Temple and Schur bounds for Cr₅ as a triangular bipyramid

All 5 sites are Cr³⁺ (s = 3/2). H = Σ J Sᵢ·Sⱼ over 9 bonds (model values, cm⁻¹):
J = 7 on 2–5
J = 6 on 1–4, 1–5, 2–4, 3–4, 3–5
J = 5 on 1–2
J = 4 on 2–3
J = 3 on 1–3
Bound E(S), the lowest energy of total spin S, and find the ground state's spin.

Bounds are rounded outwards (lower ones down, upper ones up), and the squared elements w and the terms of Schur's sum are rounded up. Errors and differences come from the printed numbers.

With S(…) summing spins, H is H₀ = 3 S₁·S₃ + 4 S(1,3)·S₂ + 6 S(1,2,3)·S(4,5) plus V = S₁·S₂ + S₂·S₅. If S(1,3), S(1,2,3) and S(4,5) have spins a, b and c, H₀ has Kambe's levels ε = −0.5 a(a+1) − b(b+1) − 3 c(c+1) + 3 S(S+1) − 18.75. Piece by piece,
  S₂·S(1,5) ≥ −(3/2)×(3 + 1) = −6
So V ≥ −6.

By Weyl, a sector's nth level is at least its nth ε − 6; ρ is this bound for n = 2. Its first Kambe state has ⟨H⟩ = η ≥ E, where each bond of V adds J × projection factors × the dot product of the groups it joins. V's squared elements w to other states follow from 6j symbols, and only nonzero ones are listed. Temple gives E ≥ η − Σw/(ρ − η) if η < ρ. The Schur complement gives E ≥ L if L < ρ and Σ w/(ε − 6 − L) ≤ η − L.

S = 1/2, 20 multiplets: (a, b, c) = (3, 7/2, 3) at ε = −74.25, (2, 7/2, 3) at −71.25, (3, 5/2, 3) at −67.25, (2, 5/2, 3) at −64.25, …
  η = −74.25 + 0 + 1×(5/21)×(1/2)×(−27/2) = −531/7, between −75.8572 and −75.8571, and ρ = −77.25.
  To (2, 7/2, 3) at −71.25: w = 27/16 = 1.6875
  To (3, 5/2, 3) at −67.25: w < 0.2296
  To (3, 5/2, 2) at −49.25: w < 1.608
  Temple fails, as η ≥ ρ.
  Schur: L = −78.06 works, as 1.6875/0.81 + 0.2296/4.81 + 1.608/22.81 ≤ 2.0834 + 0.0478 + 0.0705 = 2.2017 ≤ 2.2028.

S = 3/2, 34 multiplets: (a, b, c) = (3, 9/2, 3) at ε = −74.25, (3, 7/2, 3) at −65.25, (2, 7/2, 3) at −62.25, (3, 5/2, 3) at −58.25, …
  η = −74.25 + 1×(1/2)×(9/2) + 1×(1/3)×(1/2)×(−33/2) = −74.75, and ρ = −71.25.
  To (3, 7/2, 3) at −65.25: w = 5/16 = 0.3125
  To (3, 7/2, 2) at −47.25: w = 15/16 = 0.9375
  Temple: E ≥ −74.75 − 1.25/3.5 ≥ −75.108.
  Schur: L = −74.88 works, as 0.3125/3.63 + 0.9375/21.63 ≤ 0.0861 + 0.0434 = 0.1295 ≤ 0.13.

Diagonalization certifies −76.41017 ≤ E(1/2) ≤ −76.41016. Errors from that upper end, relative to η − E ≈ −75.8571 + 76.41016 = 0.55306, with Schur and Ritz keeping the lowest Kambe states exactly:
  Weyl: ≥ −80.25 (694%)
  1 state: ≥ −78.06 (298%), ≤ −75.8571 (100%)
  2 states: ≥ −76.454 (7.9%), ≤ −76.316 (17%)
  3 states: ≥ −76.423 (2.3%), ≤ −76.344 (12%)
  5 states: ≥ −76.4201 (1.8%), ≤ −76.348 (11%)
  9 states: ≥ −76.41019 (<0.01%), ≤ −76.40995 (0.038%)
Second-order perturbation theory, −75.8571 − 1.6875/3 − 0.2296/7 − 1.608/25 ≈ −76.517, is too low by 19% of η − E.

For other spins Weyl gives E(5/2) ≥ −65.25 from (3, 9/2, 3), E(7/2) ≥ −44.25 from (3, 9/2, 3), E(9/2) ≥ −17.25 from (3, 9/2, 3), and no less for the rest. So S = 1/2 is lowest, by between −74.88 + 76.41016 = 1.53016 and −74.75 + 76.41017 = 1.66017 cm⁻¹.